Enclosing the natural occupation numbers of tropolone

Tropolone, C₇H₆O₂, has the SMILES O=c1cccccc1O, whose order numbers its heavy atoms. It is held planar, with these (y, z) in Å: O1 (−1.55, 2.24), C2 (−0.94, 1.15), C3 (−1.62, −0.12), C4 (−1.12, −1.40), C5 (0.22, −1.86), C6 (1.37, −1.10), C7 (1.52, 0.30), C8 (0.55, 1.28), O9 (0.91, 2.56), H on O9 (0.03, 3.04). The other hydrogens lie on the outer bisectors, with C–H = 1.09 Å. Ĥ is the Coulomb Hamiltonian of 8 of its 10 valence π electrons (56 electrons in all are frozen) in 8 orbitals: π₂² π₃² π₄² π₅² of Hartree–Fock (RHF) in 6-31G, and the 4 virtual π combinations closest to the STO-3G space. Its rounded integrals define a finite-basis problem, not the continuum one. Energies are in mEh, with totals counted from E(RHF) = −418.079 Eh. The Fock levels are π₂ −534 (31% each on O1 and O9), π₃ −486 (27% on C5), π₄ −391 (26% on C7), π₅ −308 (22% on C5), π₆ 115 (26% on C6), π₇ 130 (28% on C2), π₈ 384 (26% on C8) and π₉ 386 (27% on C4). Percentages are uncertified weights of orbitals on atoms and, below, of vectors in excitations i → a of the RHF determinant (only the largest are listed).

ψ is the lowest of 1764 ¹A′ states (in Cs), and n₁ ≥ … ≥ n₈ are the eigenvalues of its spin-summed one-electron density matrix. Given sharp floors L under its energy and β under the next level, bound them from the energies E and occupations of trial states φ: configuration interaction truncated by excitation rank. Bounds are rounded outwards. Widths are taken from the printed bounds; other table entries, intermediate steps and diagnostics use unrounded values.

As an exception, sums of occupations come from their rounded bounds. The margin (±) from Weyl's inequality is rounded up.

The second ¹A′ level (37% π₅ → π₆), rounded down, is β = 124. A verified Cholesky factorization of Ĥ − β plus a rank-one term proves that only ψ lies below it (this step needs the whole matrix, and is not timed below). A converged Temple bound gives L ≈ −82.7743. By Eckart, the angle between φ and ψ has sin²θ ≤ (E − L)/(β − L). Half of any orbital's occupation is a probability, sin²α, and no measurement separates two states by more than their angle, so α moves by at most θ. By min–max this holds for each n_k.

CISD lies 6.7645 above L, so θ ≤ arcsin √(6.7645/206.774) ≈ 0.1819. Its n₅ = 0.0793 has α = 0.2005, so ψ's lies between 2 sin²(0.2005 − θ) and 2 sin²(0.2005 + θ), in [0.0006, 0.2784]. Its n₄ = 1.9202 has α = 1.3697, so ψ's lies between 2 sin²(1.3697 − θ) and 2 sin²(1.3697 + θ), in [1.720, 2]. Weyl's inequality with the trace distance gives only n₅ = 0.0793 ± 0.362, which does not even prove it positive. The last column divides by the uncertified true n₅ = 0.102.
φ | dimension | ms to find φ | E − L | θ ≤ | true θ (uncertified) | n₄ of φ | of ψ | n₅ of φ | of ψ | width/n₅
RHF | 1 | <0.1 | 82.8 | 0.686 | 0.35 | 2 | [1.199, 2] | 0 | [0, 0.801] | 7.9
CISD | 153 | 3 | 6.76 | 0.182 | 0.083 | 1.9202 | [1.720, 2] | 0.0793 | [0.0006, 0.2784] | 2.7
CISDT | 569 | 32 | 5.05 | 0.157 | 0.066 | 1.9148 | [1.745, 1.995] | 0.0842 | [0.004, 0.253] | 2.4
CISDTQ | 1195 | 270 | 0.162 | 0.0281 | 0.0089 | 1.8982 | [1.872, 1.922] | 0.1011 | [0.077, 0.128] | 0.50
CISDTQ5 | 1611 | 960 | 0.0905 | 0.0210 | 0.0063 | 1.8979 | [1.878, 1.916] | 0.1014 | [0.083, 0.121] | 0.37
CISDTQ56 | 1747 | 1200 | 0.000779 | 0.00195 | 0.00049 | 1.8974 | [1.8957, 1.8992] | 0.1019 | [0.1001, 0.1037] | 0.035

With CISDTQ56's θ ≤ 0.00195:
occupation | φ's natural orbital | in φ | α | in ψ
n₁ | 93% π₂ | 1.9791 | 1.4685 | [1.9783, 1.9800]
n₂ | 96% π₃ | 1.9529 | 1.4167 | [1.9517, 1.9541]
n₃ | 90% π₄ | 1.9295 | 1.3819 | [1.9280, 1.9309]
n₄ | 94% π₅ | 1.8974 | 1.3423 | [1.8957, 1.8992]
n₅ | 80% π₆ | 0.1019 | 0.2277 | [0.1001, 0.1037]
n₆ | 77% π₇ | 0.0785 | 0.1994 | [0.0769, 0.0800]
n₇ | 84% π₉ | 0.0365 | 0.1355 | [0.0354, 0.0376]
n₈ | 81% π₈ | 0.0242 | 0.1103 | [0.0233, 0.0251]

The weak occupations, from n₅ on, add up to [0.235, 0.247], while 8 less the others gives [0.235, 0.247]. Between 0.02 and 1.98, a common rule for choosing active orbitals, lie n₂ to n₈, and n₁ remains undecided. Lowering L by 0.1 would widen n₅ to [0.083, 0.123], by 1 to [0.049, 0.172] and by 10 to [0.0002, 0.3693].